Dicke model of 20 qubits

N = 20 qubits with Pauli matrices X, Y, Z couple to an untruncated mode through q = a + a† and y = ΣXᵢ/√N. In units of a's quantum,
H = a†a + 0.25ΣZᵢ + 0.4qy.
Enclose the ground energy E over all spin sectors, and ⟨q²⟩.

Bounds are rounded outwards (lower ones down, upper ones up), and product states' energies are rounded up. Gaps come from the printed numbers.

With |A|² = A†A, a†a = |a − a†|²/4 + q²/4 − 1/2, so the commuting coordinates x = (q, y) have the potential xᵀKx/4, with K = [1, 0.8; 0.8, 0]. The qubits' splitting is Δ = 0.5. If their total spin were an oscillator (Holstein–Primakoff), the squared frequencies would be the eigenvalues of diag(1, 0.5)(K + diag(0, 0.5)), so z² − 1.25z − 0.07 = 0 and z ≈ −0.0537, 1.30. A negative root means that ⟨X⟩ = 0 is unstable at large N, so there is no estimate. A product state with ⟨X⟩ = 0.624, and each mode in its best Gaussian state, gives E ≤ −5.153. Ritz's method on 1701 permutation-symmetric states about ⟨X⟩ = 0 gives E ≤ −5.261, a gain of C ≈ 0.108.

From below, subtract |A|²/4 for one operator A on each mode and each qubit, as if the ground state were a Gaussian in x.
For a: A = (a − a†) + 0.926q + 0.717y. Its commutator leaves (0.926 − 1)/2 = −0.037.
For a qubit: A = −icY + 0.803(X − y/√20) + (0.377q + 0.361y)/√20. Its own X has the weight 0.803 + (0.361 − 0.803)/20 = 0.7809, so c = 0.5/0.7809 ≈ 0.64029 makes the commutator supply 0.25Z. In the sum over the group, Σ(X − y/√N)² = N − y² and its cross terms cancel, so the group costs 20(c² + 0.803²)/4 ≤ 5.274.
Let W's rows be the linear forms in x that end each A. What is left of K is
K + diag(0, 0.803²) − WᵀW = [0.000395, −0.000039; −0.000039, 0.000399].
That is positive semidefinite, with the nonzero pivots 4.0e-4, 4.0e-4, so E ≥ −0.037 − 5.274 = −5.311.

With more digits, and with parts of W left out:
restriction | lower bound | gap/C | time
no x in the mode's A (adiabatic) | −5.654 | 3.6 | 20 ms
W diagonal | −5.802 | 5.0 | 20 ms
no q in the qubits' A | −5.353 | 0.85 | 20 ms
no y in the mode's A | −5.607 | 3.2 | 10 ms
no restriction | −5.310 | 0.45 | 10 ms

Re-optimized squares give H + 0.05q² ≥ −5.124 and H − 0.05q² ≥ −5.748. Subtracting E ≤ −5.261 and dividing shows 2.74 ≤ ⟨q²⟩ ≤ 9.74 in the ground state, where a's vacuum has 1.

With one thing changed, and C taken afresh in each row:
change | product state's ⟨X⟩ | its energy | oscillator estimate | E | gap/C
mode–qubit couplings × 0.25 | 0 | −5.0000000 | −5.0068368 | [−5.0068299, −5.0068284] | 2.2e-4
× 0.5 | 0 | −5.000000 | −5.029823 | [−5.029658, −5.029622] | 0.0012
× 0.75 | 0 | −5.00000 | −5.08308 | [−5.08086, −5.08017] | 0.0086
× 1.5 | 0.938 | −8.068 | unstable | [−8.152, −8.087] | 3.4
× 2 | 0.981 | −13.2882 | unstable | [−13.3378, −13.2954] | 5.9
each N × 4 | 0.624 | −20.612 | unstable | [−20.771, −20.692] | 0.99
each N × 20 | 0.624 | −103.062 | unstable | [−103.222, −103.139] | 1.1